Casimir bounds for a Heisenberg magnet on an infinite decorated chain of five sites per cell

Site i has spin sᵢ and spin vector Sᵢ (ħ = 1). H is the sum of h over all shifts of the site numbers by multiples of 5. Enclose the ground-state energy per cell, e₀, for
  (a) h = 2S₁·S₄ + 3S₁·S₇ + 3S₂·S₃ + 3S₂·S₅ + 3S₃·S₄ + 2S₃·S₆ + 3S₄·S₅ + 2S₅·S₆, with all spins 1/2
  (b) h = S₁·S₄ + S₁·S₇ + S₂·S₃ + S₂·S₅ + S₃·S₄ + S₃·S₆ + S₄·S₅ + S₅·S₆, with all spins 1/2
  (c) h = S₁·S₄ + S₁·S₇ + S₂·S₃ + S₂·S₅ + S₃·S₄ + S₃·S₆ + S₄·S₅ + S₅·S₆, with spin 1 on sites 1, 2, 3 and 5; 1/2 on site 4

Bounds are rounded outwards (lower ones down, upper ones up). Percentages come from the rounded numbers as printed.

(a) Giving each term its own lowest eigenvalue, e₀ ≥ −63/4. Larger blocks can do better, and the addition of angular momenta solves some of them. Translates of a term count as the same term.

If the spins of two groups of sites add up to p ≥ q, the scalar product of their spin vectors is at least −q(p + 1). Allowing stars (a site with some of its neighbours), write h as the sum of the left sides in
  S₆·(S₃ + S₅ + S₉ + S₁₂) ≥ −(1/2)·3 = −3/2
  2S₇·(S₁ + S₈ + S₁₀) ≥ −2·(1/2)·(5/2) = −5/2
  S₃·(S₂ + S₄ + S₆) ≥ −(1/2)·(5/2) = −5/4
  S₄·(S₃ + S₅) ≥ −(1/2)·2 = −1
  S₄·(S₁ + S₃ + S₅) ≥ −5/4
  S₅·(S₂ + S₄ + S₆) ≥ −5/4
The shared terms add up: 1 + 1 = 2 for S₃·S₆, S₅·S₆, S₁·S₄; 1 + 2 = 3 for S₁·S₇; 2 + 1 = 3 for S₂·S₃, S₂·S₅; 1 + 1 + 1 = 3 for S₃·S₄, S₄·S₅. So e₀ ≥ −35/4 = −8.75. Allowing bipartite blocks (two groups with every bond between them) gains nothing.

For an upper bound, take the state, repeated every ten sites, with
  S₂ + S₄ (spin 1) and S₃ + S₅ (spin 1) coupled to spin 0, with scalar product −2
  S₇ + S₉ + S₁₁ (spin 3/2) and S₆ + S₈ + S₁₀ (spin 3/2) coupled to spin 0, with scalar product −15/4
In a group of sites at its largest spin p, Sᵢ acts as sᵢ/p times the group's spin, and an inner bond gives sᵢsⱼ. A bond between separate factors of the state gives ⟨Sᵢᶻ⟩⟨Sⱼᶻ⟩. Two cells give e₀ ≤ [3·(−1/2) + 3·(−1/2) + 3·(−1/2) + 3·(−1/2) + 2·(−5/12) + 3·(−5/12) + 3·(−5/12) + 3·(−5/12) + 2·(−5/12) + 3·(−5/12) + 2·(−5/12)]/2 = −27/4 = −6.75.

Hence −8.75 ≤ e₀ ≤ −6.75, a gap of 30% of the trial energy's depth below the spectrum's mean (at 0).

(b) Term by term, e₀ ≥ −6.

Allowing stars, write h as the sum of the left sides in
  (1/2)S₆·(S₃ + S₅ + S₉ + S₁₂) ≥ −(1/2)·(1/2)·3 = −3/4
  (1/2)S₇·(S₁ + S₈ + S₁₀) ≥ −(1/2)·(1/2)·(5/2) = −5/8
  (1/2)S₃·(S₂ + S₄ + S₆) ≥ −5/8
  (1/2)S₄·(S₁ + S₃ + S₅) ≥ −5/8
  (1/2)S₅·(S₂ + S₄ + S₆) ≥ −5/8
Here 1/2 + 1/2 = 1 for S₃·S₆, S₅·S₆, S₁·S₄, S₁·S₇, S₂·S₃, S₂·S₅, S₃·S₄, S₄·S₅. So e₀ ≥ −13/4 = −3.25. Allowing bipartite blocks gains nothing.

For an upper bound, take the state, repeated every ten sites, with
  S₂ + S₄ + S₆ (spin 3/2) and S₃ + S₅ (spin 1) coupled to spin 1/2 down, with scalar product −5/2 and ⟨S₂ᶻ⟩ = ⟨S₄ᶻ⟩ = ⟨S₆ᶻ⟩ = −5/18, ⟨S₃ᶻ⟩ = ⟨S₅ᶻ⟩ = 1/6
  S₇ + S₉ + S₁₁ (spin 3/2) and S₈ + S₁₀ (spin 1) coupled to spin 1/2 up, with scalar product −5/2 and ⟨S₇ᶻ⟩ = ⟨S₉ᶻ⟩ = ⟨S₁₁ᶻ⟩ = 5/18, ⟨S₈ᶻ⟩ = ⟨S₁₀ᶻ⟩ = −1/6
The moments follow from a rule: if spins p and q are coupled to total spin S with Sᶻ = S, the first has the mean z component [S(S+1) + p(p+1) − q(q+1)]/(2S + 2). Two cells give e₀ ≤ [(5/18)·(−5/18) + (5/18)·(5/18) − 5/12 − 5/12 − 5/12 − 5/12 − 5/12 − 5/12 + (−5/18)·(5/18) + (−5/18)·(−5/18) − 5/12 − 5/12 − 5/12 − 5/12 − 5/12 − 5/12]/2 = −5/2 = −2.5.

Hence −3.25 ≤ e₀ ≤ −2.5, a gap of 30% of the trial energy's depth below the spectrum's mean (at 0).

(c) Term by term, e₀ ≥ −13.

Allowing stars, write h as the sum of the left sides in
  (1/2)S₆·(S₃ + S₅ + S₉ + S₁₂) ≥ −(1/2)·1·(9/2) = −9/4
  (1/2)S₇·(S₁ + S₈ + S₁₀) ≥ −(1/2)·1·4 = −2
  (1/2)S₃·(S₂ + S₄ + S₆) ≥ −(1/2)·1·(7/2) = −7/4
  (1/2)S₄·(S₁ + S₃ + S₅) ≥ −(1/2)·(1/2)·4 = −1
  (1/2)S₅·(S₂ + S₄ + S₆) ≥ −7/4
Here 1/2 + 1/2 = 1 for S₃·S₆, S₅·S₆, S₁·S₄, S₁·S₇, S₂·S₃, S₂·S₅, S₃·S₄, S₄·S₅. So e₀ ≥ −35/4 = −8.75. Allowing bipartite blocks gains nothing.

For an upper bound, take the state, repeated every ten sites, with
  S₂ + S₄ + S₆ (spin 5/2) and S₃ + S₅ (spin 2) coupled to spin 1/2 down, with scalar product −7 and ⟨S₂ᶻ⟩ = ⟨S₆ᶻ⟩ = −7/15, ⟨S₃ᶻ⟩ = ⟨S₅ᶻ⟩ = 1/3, ⟨S₄ᶻ⟩ = −7/30
  S₇ + S₉ + S₁₁ (spin 5/2) and S₈ + S₁₀ (spin 2) coupled to spin 1/2 up, with scalar product −7 and ⟨S₇ᶻ⟩ = ⟨S₁₁ᶻ⟩ = 7/15, ⟨S₈ᶻ⟩ = ⟨S₁₀ᶻ⟩ = −1/3, ⟨S₉ᶻ⟩ = 7/30
Two cells give e₀ ≤ [(7/15)·(−7/30) + (7/15)·(7/15) − 7/5 − 7/5 − 7/10 − 7/5 − 7/10 − 7/5 + (−7/15)·(7/30) + (−7/15)·(−7/15) − 7/5 − 7/5 − 7/10 − 7/5 − 7/10 − 7/5]/2 = −3101/450 ≤ −6.8911.

Hence −8.75 ≤ e₀ ≤ −6.8911, a gap of 27% of the trial energy's depth below the spectrum's mean (at 0).